14 + 2 unequal charges on the sphere S² with the logarithmic repulsion −ln r

16 classical particles lie on the unit sphere in ℝ³: 14 of kind A with charge q = 1 and 2 of kind B with charge q = 4. A pair at chord distance r has the energy qq′ times −ln r. Enclose the lowest total energy E₀.

Bounds are rounded outwards (lower ones down, upper ones up). Unless stated otherwise, gaps come from the printed bounds, and shares of the gap are rounded so that they add up.

With t = x·y = 1 − r²/2, two unit charges have f(t) = −½ ln(2 − 2t). The zonal polynomials of S² are P₁ = t, P₂ = (3t² − 1)/2, P₃ = (5t³ − 3t)/2, P₄ = (35t⁴ − 30t² + 3)/8, … By the addition theorem, Σ_ij z_i z_j P_k(t_ij) ≥ 0 for any weights z.

First take z = q. Then any h = Σ c_k P_k ≤ f with c₁, c₂, … ≥ 0 gives E₀ ≥ [484c₀ − 46h(1)]/2, as Σq = 22 and Σq² = 46. That is the Delsarte–Yudin problem for M = 242/23 ≈ 10.522 equal particles. If their low multipoles vanished, a particle's partners would have Σ t^j = M⟨t^j⟩ − 1, with the uniform average ⟨t^j⟩, that is −1, 2.5072, −1, 1.1043, −1, … The best h of degree m touches f at the nodes t of their Gauss or Radau rule, with weights w, and proves 23 Σ w f. The table uses the unrounded t and w.
m | t (w) | f(t) | lower bound
1 | −0.105 (9.52) | −0.3965 | −86.9
2 | −1 (2.28), 0.177 (7.24) | −0.6931, −0.2493 | −77.88
3 | −0.658 (4.31), 0.351 (5.22) | −0.5994, −0.1302 | −74.97
4 | −1 (0.71), −0.517 (4.1), 0.387 (4.72) | −0.6931, −0.5551, −0.1022 | −74.64

A single h touches f at the same t for all pairs, whatever their charges. Instead give pairs of the kinds a and b their own h_ab = c_ab + Σ G_k[a, b] P_k ≤ f. If the matrices G_k are positive semidefinite, each multipole term T_k = ½ Σ_ij q_i q_j G_k[a_i, a_j] P_k(t_ij) is nonnegative, and E is a constant plus Σ_pairs qq′(f − h_ab) + Σ T_k. A certificate of degree 4, checked in interval arithmetic, is
h_AA = −0.23118 + 0.6558 P₁ + 0.276 P₂ + 0.1246 P₃ + 0.0422 P₄
h_AB = −0.25874 + 0.5759 P₁ + 0.1806 P₂ + 0.0452 P₃ + 0.0029 P₄
h_BB = −0.28935 + 0.5058 P₁ + 0.1182 P₂ + 0.0164 P₃ + 0.0002 P₄
The G_k pass an exact positivity test, with determinants 4.3×10⁻⁵, 6.8×10⁻⁶, 4.0×10⁻⁷, 3.0×10⁻⁸. The constant is qq′c_ab for each pair, less ½q² Σ_k G_k[a, a] for each particle:
E₀ ≥ 91 × (−0.23118) + 112 × (−0.25874) + 16 × (−0.28935) − 7 × 1.0986 − 16 × 0.6406 = −72.58566.

Semidefinite programs give the best certificates. The middle columns are the dual optimum's nearest shell with at least 0.05 partners, as t (partners), and are uncertified.
degree | A around A | A around B | B around B | lower bound | seconds
1 | 0.007 (13) | −0.159 (14) | −0.352 (1) | −86.3 | 0.07
2 | 0.333 (10.04) | 0.08 (10.44) | −0.234 (1) | −76.94 | 0.09
4 | 0.625 (5.6) | 0.209 (8.39) | −0.231 (0.85) | −72.576 | 0.2
5 | 0.666 (4.69) | 0.282 (6.77) | −0.162 (0.86) | −72.085 | 0.2
6 | 0.688 (4) | 0.307 (7.07) | −0.131 (0.24) | −71.9276 | 0.3
10 | 0.686 (4.27) | 0.318 (5.64) | −0.125 (1) | −71.91872 | 0.4
18 | 0.687 (4.24) | 0.319 (5.65) | −0.13 (1) | −71.91730 | 0.8

The best of 800 numerical descents (point group D7d) has its nearest pairs in these ranges (up to four in a row).
pairs | t (partners) | energy of all such pairs
A around A | 0.7 to 0.66 (4), 0.09 (2), −0.09 (2), −0.66 to −0.7 (4) | −25.18397
A around B | 0.33 (7), −0.33 (7) | −35.63558
B around B | −1 (1) | −11.09035
So −71.91730 ≤ E₀ ≤ −71.90990. Relative to the correlation energy (the 29.61 saved over random positions), the gap is 9.2% with a single h of degree 4, and with matrices 49% at degree 1, 17% at 2, 2.2% at 4, 0.59% at 5, 0.060% at 6, 0.030% at 10 and 0.025% at 18.

From unrounded values, the last gap comes from f − h on AA pairs (27%), T₁₀ (27%), T₆ (20%), f − h on AB pairs (13%) and other terms, each no larger (13% in all). In the degree-18 certificate, the top eigenvectors of G₁, G₂, …, times the charges, weight a B 3.43, 2.4, 1.12, −0.17, −1.13, −1.51 times as much as an A, against the charge ratio 4.